The mixture A₄B₃C₂ in a three-dimensional trap, with Gaussian forces

Four bosons A of mass 6, three bosons B of mass 4 and two bosons C of mass 3 move in ℝ³, each with p²/2m + ½mx² (ħ = ω = 1). A pair at distance r has V = 0.2 exp(−r²) for AA, V = 0.4 exp(−r²) for AB, V = 0.2 exp(−r²) for AC, V = −0.2 exp(−r²) for BB, V = −0.8 exp(−r²) for BC and V = 0.2 exp(−r²) for CC. E is the ground-state energy.

Bounds, including those on the pairs' levels, are rounded outwards (lower ones down, upper ones up). The gap and percentages come from the printed numbers.

The total mass is 24 + 12 + 6 = 42. Post's identity makes H − 3/2 a sum of pair terms ½wp² + ½kr² + V, with k = mm′/42 and w = (m + m′)²/(42mm′). Bazley's projection certifies their levels.
pair | number | k | w | √(wk) | first order | level ≥
AA | 6 | 6/7 | 2/21 | 0.2857 | 0.4286 + 0.1299 | 0.5554
AB | 12 | 4/7 | 25/252 | 0.238095 | 0.3571 + 0.2372 | 0.5762
AC | 8 | 3/7 | 3/28 | 0.21429 | 0.3214 + 0.1089 | 0.4250
BB | 3 | 8/21 | 2/21 | 0.19048 | 0.2857 − 0.1089 | 0.1716
BC | 6 | 2/7 | 7/72 | 0.16667 | 0.2500 − 0.4015 | −0.2339
CC | 1 | 3/14 | 2/21 | 0.14286 | 0.2143 + 0.0930 | 0.2988
So E ≥ 1.5 + 6 × 0.5554 + 12 × 0.5762 + 8 × 0.4250 + 3 × 0.1716 − 6 × 0.2339 + 0.2988 = 14.5570.

The internal kinetic energy of A₄, B₃ and C₂ can be reshared, since any normalized mix of pᵢ − P/N, pⱼ − P′/N′ and two species' relative momentum is conjugate to r, with P and P′ their total momenta. A share s from N bosons of total mass M gives like pairs w = 4s/M, and n unlike pairs √w = Σ√(s(N − 1)²/Mn) + √((M + M′)²/42MM′n). A gives 0.661 (was 4/7) to AA, 0.198 (was 2/7) to AB and 0.141 (was 1/7) to AC; B gives 0.242 (was 4/7) to AB, 0.353 (was 2/7) to BB and 0.405 (was 1/7) to BC; C gives 0.286 (was 4/7) to AC, 0.672 (was 2/7) to BC and 0.042 (was 1/7) to CC (1.0 s to optimize).
pair | w, rounded down | √(wk) | first order | level ≥
AA | 0.661 × 1/6 ≥ 0.11016 | 0.30728 | 0.4609 + 0.1263 | 0.5842
AB | [√(0.198 × 1/32) + √(0.242 × 1/36) + √(1/112)]² ≥ 0.065096 | 0.19287 | 0.2893 + 0.2586 | 0.5277
AC | [√(0.141 × 3/64) + √(0.286 × 1/48) + √(25/1344)]² ≥ 0.086950 | 0.19304 | 0.2896 + 0.1145 | 0.3984
BB | 0.353 × 1/3 ≥ 0.11766 | 0.2117 | 0.3176 − 0.1031 | 0.2095
BC | [√(0.405 × 1/18) + √(0.672 × 1/36) + √(1/56)]² ≥ 0.17661 | 0.2246 | 0.3369 − 0.3351 | −0.0704
CC | 0.042 × 2/3 ≥ 0.028000 | 0.07746 | 0.1162 + 0.1259 | 0.2285
Now E ≥ 1.5 + 6 × 0.5842 + 12 × 0.5277 + 8 × 0.3984 + 3 × 0.2095 − 6 × 0.0704 + 0.2285 = 14.9594.

From above take exp(−½Σar²), with a = 0.77 for AA, 0.4 for AB, 0.34 for AC, 0.49 for BB, 0.56 for BC and 0.19 for CC. A pair has ⟨r²⟩ = (3/2)R and ⟨exp(−r²)⟩ = (1 + R)^(−3/2), where R is its resistance in a network of conductances a. Modes within A have stiffness 4 × 0.77 + 3 × 0.4 + 2 × 0.34 = 4.96, within B have stiffness 4 × 0.4 + 3 × 0.49 + 2 × 0.56 = 4.19 and within C have stiffness 4 × 0.34 + 3 × 0.56 + 2 × 0.19 = 3.42. Energies are rounded up.
pair | R | (3/4)a(1/m + 1/m′) | (3/4)kR | ⟨V⟩ | all such pairs
AA | 2/4.96 ≈ 0.403226 | 0.19250 | 0.25922 | 0.12033 | 3.43230
AB | (3/4)/4.96 + (2/3)/4.19 + 1/6.303 ≈ 0.46897 | 0.12500 | 0.20099 | 0.22467 | 6.60792
AC | (3/4)/4.96 + (1/2)/3.42 + 1/4.6965 ≈ 0.51033 | 0.12750 | 0.16404 | 0.10776 | 3.19440
BB | 2/4.19 ≈ 0.4773 | 0.18375 | 0.13638 | −0.11138 | 0.62625
BC | (2/3)/4.19 + (1/2)/3.42 + 1/5.0962 ≈ 0.50153 | 0.24500 | 0.10748 | −0.43479 | −0.49386
CC | 2/3.42 ≈ 0.5848 | 0.09500 | 0.09399 | 0.10025 | 0.28924
With the centre of mass, E ≤ 15.1563.

So 14.9594 ≤ E ≤ 15.1563. The gap 0.1969 is 2.7% of the trial state's Σ|⟨V⟩| = 7.32, and resharing closed 67% of Post's. Gaussians of the unrounded widths overshoot the reshared levels by totals of 0.0015 for AA, 0.0248 for AB, 0.0095 for AC, 0.0011 for BB, 0.0432 for BC and 0.0016 for CC, leaving 0.1152 for the trial state's extra kinetic energy and rounding. Repulsion wins, as E is above the free 13.5.

Changing only AB gives:
V for AB | A's share to AB | Post | reshared | upper
−0.4 exp(−r²) | 0.47 | 8.907 | 9.203 | 9.356
0.2 exp(−r²) | 0.271 | 13.299 | 13.620 | 13.781
0.8 exp(−r²) | 0.113 | 16.682 | 17.252 | 17.725